Certified bond orders and charges of a C₁₁H₁₁ cation with one square in the Hubbard model

The neutral parent is C₁₁H₁₁, with the SMILES [CH2]C=CC(C=C)=CC1=CC=C1. Its 11 carbons, numbered in that order, have one π orbital each, and the 11 bonds are 1–2–3–4–5–6, 7–8–9–10–11, 4–7 and 8–11. The Hamiltonian is H = −t Σ hᵢⱼ + U Σ nᵢ↑nᵢ↓, where hᵢⱼ = Σσ (c†ᵢσ cⱼσ + h.c.) hops along a bond. Here t = 1 and U = 1.5, so energies are in units of t.

Consider the lowest state of this finite lattice model with 10 π electrons and total spin S = Sᶻ = 0, or the equal mixture if there are several. We bound its expectation values of 12 local operators X, such as h₅₆, n₉, n₁↑n₁↓ and S₅·S₆. A bond's order is ⟨hᵢⱼ⟩/2.

Bounds are rounded outwards (lower ones down, upper ones up, after a tiny safety margin that can shift even round values). Ratios and percentages come from the printed numbers.

The Hückel levels are ±2.240, ±1.884, ±1.289, ±0.819, ±0.317 and 0, so 10 free electrons close a shell below a gap of 0.317. Atom by atom, the frontier orbitals are (0.48, 0.15, −0.44, −0.29, 0.10, 0.32, 0.24, 0.37, −0.06, −0.39, −0.06) at −0.317 and (0, 0, 0, 0, 0, 0, 0, 0, 0.71, 0, −0.71) at 0. A Lanczos vector of spin 0 over 213,444 determinants shows that the lowest singlet has ⟨H⟩ ≤ −10.0426, against −9.6620 for the best determinant found, a correlation energy of 0.3806. So that singlet's ⟨X⟩ lies between the least and greatest values over all moments that obey its ceiling on ⟨H⟩, make ⟨A†B⟩ a positive semidefinite matrix, and have ⟨A†Z⟩ = 0 for Z = Σnᵢ − 10 and the total Sᶻ and S⁺. They are also invariant under spin rotations and the symmetry (9↔11). A and B run over 1, cᵢσ, nᵢ, nᵢ↑nᵢ↓, cᵢ↑cᵢ↓ and the spins Sᵢ and the families below, together with adjoints, spin-rotated images and i ↔ j.

level | added | moments | ⟨H⟩ ≥ | room under the ceiling | room/correlation energy | seconds for all X
1 | nᵢ↓cᵢ↑ on the 11 atoms | 478 | −10.6536 | 0.6110 | 161% | 7.3
2 | Sᶻᵢcⱼ↑ + S⁻ᵢcⱼ↓ on the 11 bonds | 919 | −10.3427 | 0.3001 | 79% | 28
3 | Sᶻᵢcₖ↑ + S⁻ᵢcₖ↓ on the 11 pairs i, k two bonds apart | 1631 | −10.2224 | 0.1798 | 47% | 110
4 | stationarity conditions, ⟨[H, A†B]⟩ = 0, true of any eigenstate, for A and B of the form cᵢ↑ or nᵢ↓cᵢ↑ | 1760 | −10.2210 | 0.1784 | 47% | 150

Each end of each interval on ⟨X⟩ has its own verified certificate.

X | free electrons | level 1 | level 2 | level 3 | level 4 | symmetry-averaged trial state
h₁₂ | 1.695 | [0.37, 2.00] | [0.73, 1.94] | [0.915, 1.879] | [1.089, 1.770] | 1.477
h₂₃ | 1.035 | [0.00, 1.85] | [0.35, 1.70] | [0.518, 1.584] | [0.741, 1.371] | 1.136
h₃₄ | 1.372 | [0.03, 1.83] | [0.44, 1.67] | [0.640, 1.595] | [0.815, 1.445] | 1.088
h₅₆ | 1.792 | [0.51, 2.00] | [0.92, 1.98] | [1.117, 1.935] | [1.254, 1.848] | 1.655
h₈₉ | 0.760 | [0.15, 1.27] | [0.34, 1.16] | [0.445, 1.078] | [0.606, 0.921] | 0.796
h₅₆ − h₈₉ | 1.032 | [−0.38, 1.65] | [0.06, 1.43] | [0.271, 1.319] | [0.466, 1.142] | 0.859
n₃ | 1.000 | [0.27, 1.51] | [0.45, 1.33] | [0.528, 1.239] | [0.676, 1.079] | 0.831
n₉ | 0.500 | [0.37, 1.30] | [0.43, 1.16] | [0.478, 1.104] | [0.531, 1.057] | 0.983
n₁↑n₁↓ | 0.250 | [−0.01, 0.59] | [−0.01, 0.41] | [0.004, 0.337] | [0.038, 0.258] | 0.096
n₅↑n₅↓ | 0.250 | [−0.01, 0.57] | [0.01, 0.43] | [0.040, 0.366] | [0.092, 0.277] | 0.174
S₄·S₅ | −0.068 | [−0.65, 0.65] | [−0.39, 0.10] | [−0.293, 0.049] | [−0.268, 0.035] | −0.093
S₅·S₆ | −0.301 | [−0.71, 0.71] | [−0.61, −0.08] | [−0.563, −0.153] | [−0.464, −0.184] | −0.383

Level 2 proves that bond 5–6 has a higher order than 8–9. No level proves that the interaction lowers ⟨n₁↑n₁↓⟩, that the interaction lowers ⟨S₅·S₆⟩, that atom 9 has a positive π charge or that atom 3 has a positive π charge, as in the trial state. Subtracting level 4's intervals of h₅₆ and h₈₉ would give [0.333, 1.242], 1.34 times as wide as bounding the difference itself. Stationarity narrows the intervals by 11% for S₄·S₅ up to 50% for h₈₉.

A worse trial state raises the ceiling. At level 3 the interval for h₈₉ then grows like this:

ceiling raised by | room | interval | width/√room
0 | 0.1798 | [0.445, 1.078] | 1.5
0.2 | 0.3798 | [0.277, 1.185] | 1.5
0.5 | 0.6798 | [0.090, 1.281] | 1.4
3 | 3.1798 | [−0.795, 1.415] | 1.2

From the first row to the third, the width goes as the room to the power 0.48, near the ½ expected if the least energy at fixed ⟨X⟩ is quadratic in ⟨X⟩.